The saturation field of the two-orbital Kanamori model on the sawtooth chain

Spin-½ electrons move on an infinite one-dimensional lattice with sites A and B in each cell. Each site i also has a second orbital, labelled i′. Each cell's bonds, with the far end's cell offset in brackets, are of two types:
  α (base): A–A(1), with t = 1, t′ = 0.5
  β (teeth): A–B, B–A(1), with t = 1.5, t′ = 0.75
Coordination numbers are 4 for A, and 2 for B.

  H = Σ_bonds [−t T_ij − t′ T_i′j′] + Σ_sites [U d_i + U₂ d_i′ + ε′ n_i′ + U′ n_i n_i′ − J_H(2 S_i·S_i′ + (1/2) n_i n_i′ − P_ii′)],

with T_ij = Σ_σ (c†_iσ c_jσ + h.c.), n_i = n_i↑ + n_i↓, d_i = n_i↑ n_i↓, S_i the spin at i and P_ij = c†_i↑ c†_i↓ c_j↓ c_j↑ + h.c. Here U = 4, U₂ = 4, ε′ = 2, U′ = 2 and J_H = 1. There are n = 2 electrons per site, or 4 per cell. A field adds −ω times the total Sᶻ. What is the least ω = ω_c at which the state with all spins up is a ground state?

Bounds are rounded outwards (lower ones down, upper ones up), and Lanczos's values of Δ up. Percentages come from the printed bounds.

A lower bound on ω_c. The polarized state cannot hop, and is an eigenstate of H with energy 3 per site. If one flipped spin changes H by Δ, a dilute gas of them wins for ω < −Δ. Apply 3 S⁻_A + S⁻_A′ − 3 S⁻_B − S⁻_B′, summed over the cells R with phase exp(ikR) at k = 0. Lanczos's recursion from this state has the diagonal elements 0.4, 45377/8645, ≈5.0202, ≈4.6977, ≈5.0601 and squared couplings 17.29, ≈10.635, ≈9.7304, ≈13.075. Numbers marked ≈ are rounded from exact fractions, which the later steps use. Two vectors give Δ ≤ −1.9888, and further ones −2.3880, −2.4815 and −2.5188.
A larger basis has every configuration, up to translation, that H reaches in a few steps from a flip within one site. With 160 of them, the lowest Δ is about −2.542 at k = 0, −2.543 at π/6, −2.545 at π/3, −2.549 at π/2, −2.553 at 2π/3, −2.556 at 5π/6 and −2.557 at π. At k = π the proved bounds are:
steps | configurations | ω_c is at least
1 | 32 | 2.0697
2 | 64 | 2.4311
3 | 96 | 2.5214
4 | 128 | 2.5486
6 | 192 | 2.5590
9 | 288 | 2.5600
Going on to 384 configurations adds nothing at this precision.
The flip can also fall apart. A hole at k = 0 changes H by at most −4.0811, and a distant down electron at k = 0 by at most 1.8378, so ω_c ≥ 2.2433, which is no better.

An upper bound. Spread the terms of one cell of H − ωSᶻ − μ Σ (n_i + n_i′) over equivalent places in a cluster operator h, or in several (I, II, …). The whole is then a positive sum of symmetric copies of these, so if all spins up is lowest in each, it is an exact ground state. The table has the least ω for which this was proved, with each type of term's total shared equally and with the shares optimized. In equal sharing, each of several clusters counts once for every symmetric copy that it has per cell. Sites are named by position, so B1 is site B of cell 1.
row | sites | bonds | equal weights | optimized | excess over 2.56 | seconds
(a) | A0 B0; A0 A1 | 1β; 1α | 5.838 | 5.610 | 119% | 0.4
(b) | A0 B0 A1 | 1α 2β | 3.288 | 3.288 | 28% | 0.6

Row (b), with sites numbered from 1 as listed, has bonds α 13, β 12 23. At ω = 3.29 and μ = 2.827, take
  h = −T_13 − 0.5 T_1′3′ − 3(T_12 + T_23)/2 − 1.5(T_1′2′ + T_2′3′)/2 + (P_11′ + P_33′)/2 + P_22′ − 2(S_1·S_1′ + S_3·S_3′)/2 − 2 S_2·S_2′ + 4(d_1 + d_3)/2 + 4(d_1′ + d_3′)/2 + 4 d_2 + 4 d_2′ + 1.5(n_1 n_1′ + n_3 n_3′)/2 + 1.5 n_2 n_2′ − 0.827(n_1′ + n_3′)/2 − 0.827 n_2′ − 2.827(n_1 + n_3)/2 − 2.827 n_2 − 3.29(Sᶻ_1 + Sᶻ_3)/2 − 3.29(Sᶻ_1′ + Sᶻ_3′)/2 − 3.29 Sᶻ_2 − 3.29 Sᶻ_2′.
All spins up has −11.888. With Sᶻ lower by ½, 1, 3/2, … the lowest levels exceed that by about 0.24, 0.001, 0.002, 0.15, 0.69, 1.05, 2.23, 3.98, 5.48, 8.17, 10.77, 13.16. So ω_c ≤ 3.29. The table's 3.288 has a separate certificate, not shown, with less rounded coefficients.

Result: 2.56 ≤ ω_c ≤ 3.288. So no larger complex can lie more than 0.728 per flip below the best of the trial states. The upper bound comes from the separate certificate for row (b).